Quantum Max Cut on a 3-regular graph with 14 vertices and 21 edges

On 14 qubits, hᵢⱼ = (1 − SWAPᵢⱼ)/2 projects on a singlet. Bound the top eigenvalue λ of Σ hᵢⱼ over the 21 edges 1–2, 1–3, 1–4, 2–3, 2–6, 3–4, 4–5, 5–6, 5–13, 6–7, 7–8, 7–9, 8–9, 8–11, 9–10, 10–11, 10–14, 11–12, 12–13, 12–14, 13–14.

Bounds are rounded outwards (lower ones down, upper ones up). Percentages come from the printed bounds, and the share of λ that the matching achieves is rounded down.

Any state's score bounds λ from below. A maximum cut, {1,4,6,9,11,13,14} | {2,3,5,7,8,10,12}, misses 1–4, 2–3, 7–8, 13–14, and scores 17/2 as a product state. Singlets on the matching 1–3, 2–6, 4–5, 7–9, 8–11, 10–14, 12–13 leave 1/4 on the other edges, and score 7 + 14/4 = 10.5.

From above, a star of d edges has Σh ≤ (d+1)/2, so the positive parts of 2⟨h⟩ − 1 form a fractional matching. Its dual, yᵢ + yⱼ ≥ 1 with y = 1/2 on every vertex, gives λ ≤ (21 + 7)/2 = 14.

Squares of Hermitian operators are nonnegative, and expand by h² = h and {hᵢⱼ, hᵢₖ} = (hᵢⱼ + hᵢₖ − hⱼₖ)/2. Images are under the 8 symmetries generated by (8 9)(10 11)(12 14), (2 4)(5 6)(7 13)(8 12)(9 14) and (1 3).
  (8 − 5(h₁,₂ + h₂,₃) − 2h₂,₆)² = 64 − 37.5(h₁,₂ + h₂,₃) − 18h₂,₆ − 12.5h₁,₃ − 5(h₁,₆ + h₃,₆), weight 4, 2 images
  (10 − 4h₂,₆ − 3h₅,₆ − 7h₆,₇)² = 100 − 44h₂,₆ − 34.5h₅,₆ − 66.5h₆,₇ − 6h₂,₅ − 14h₂,₇ − 10.5h₅,₇, weight 3, 2 images
  (5 − 3(h₈,₁₁ + h₁₁,₁₂) − h₁₀,₁₁)² = 25 − 15(h₈,₁₁ + h₁₁,₁₂) − 6h₁₀,₁₁ − 1.5(h₈,₁₀ + h₁₀,₁₂) − 4.5h₈,₁₂, weight 6, 2 images
  (7 − 4(h₈,₁₁ + h₁₁,₁₂) − 2h₁₀,₁₁)² = 49 − 28(h₈,₁₁ + h₁₁,₁₂) − 16h₁₀,₁₁ − 4(h₈,₁₀ + h₁₀,₁₂) − 8h₈,₁₂, weight 4, 2 images
  (3 − 2(h₁,₂ + h₁,₃ + h₂,₃))² = 9 − 6(h₁,₂ + h₁,₃ + h₂,₃), weight 9, 2 images
  (3 − 2(h₇,₈ + h₇,₉ + h₈,₉))² = 9 − 6(h₇,₈ + h₇,₉ + h₈,₉), weight 34, 2 images
The weighted sum is ≥ 0, with constant 2×4×64 + 2×3×100 + 2×6×25 + 2×4×49 + 2×9×9 + 2×34×9 = 2578. Dropping non-edges, each coefficient of −h should reach 204:
  1–2, 1–4, 2–3, 3–4: 4×37.5 + 9×6 = 204
  1–3: 2×4×12.5 + 2×9×6 = 208
  2–6, 4–5: 4×18 + 3×44 = 204
  5–6: 2×3×34.5 = 207
  5–13, 6–7: 3×66.5 = 199.5, short by 4.5 each
  7–8, 7–9, 12–13, 13–14: 34×6 = 204
  8–9, 12–14: 34×6 = 204
  8–11, 9–10, 10–14, 11–12: 6×15 + 4×28 = 202, short by 2 each
  10–11: 2×6×6 + 2×4×16 = 200, short by 4
Since h ≤ 1, λ ≤ (2578 + 21)/204 < 12.7402.

Diagonalization certifies 11.98969 ≤ λ ≤ 11.98970. Measured from the lower end, the stars are 17% off and these squares 6.3%. At level k of a hierarchy, a semidefinite program finds the best sum of squares of degree-k polynomials in Paulis or swaps:
  Pauli level 1 (30 moments): λ ≤ 16.1341, 35% off
  swap level 1 (681 moments, 0.5 s): λ ≤ 12.2312, 2.0% off
  Pauli level 2 (681 moments, 0.7 s): λ ≤ 12.0380, 0.40% off
  swap level 1 plus products of two edges (2615 moments, 9 s): λ ≤ 11.98989, 0.0017% off

Uncertified ⟨h⟩ at swap level 1 (in brackets, the top eigenstate), for one edge of each symmetry class: 0.69 (0.73) on 1–2, 0.09 (0.00) on 1–3, 0.49 (0.42) on 2–6, 0.50 (0.46) on 5–6, 0.83 (0.89) on 5–13, 0.41 (0.31) on 7–8, 0.64 (0.76) on 8–9, 0.70 (0.66) on 8–11, 0.53 (0.61) on 10–11. The relaxation puts 7.513 on the 21 pairs within {1…7}, where a total spin ≥ 1/2 allows (7 − 1)(7 + 3)/8 = 7.5. That constraint with its symmetry images gains almost nothing.

Total spin 7 scores 0. For each lower total spin S, the top eigenvalue, and its bound from swap level 1 with ⟨hS²⟩ = S(S+1)⟨h⟩ imposed:
  S = 6, irrep [13,1], dimension 14 − 1 = 13: x/2 ≈ 2.707, where x² − 8x + 14 = 0; bound 2.871
  S = 5, irrep [12,2], dimension 91 − 14 = 77: 5.222; bound 5.629
  S = 4, irrep [11,3], dimension 364 − 91 = 273: 7.281; bound 8.004
  S = 3, irrep [10,4], dimension 1001 − 364 = 637: 9.134; bound 9.819
  S = 2, irrep [9,5], dimension 2002 − 1001 = 1001: 10.584; bound 11.145
  S = 1, irrep [8,6], dimension 3003 − 2002 = 1001: 11.468; bound 11.992
  S = 0, irrep [7,7], dimension 3432 − 3003 = 429: 11.990; bound 12.223
Only S = 0 and 1 have bounds reaching λ.

By the printed squares alone, the matching achieves 10.5/12.7402 ≥ 82.4% of λ.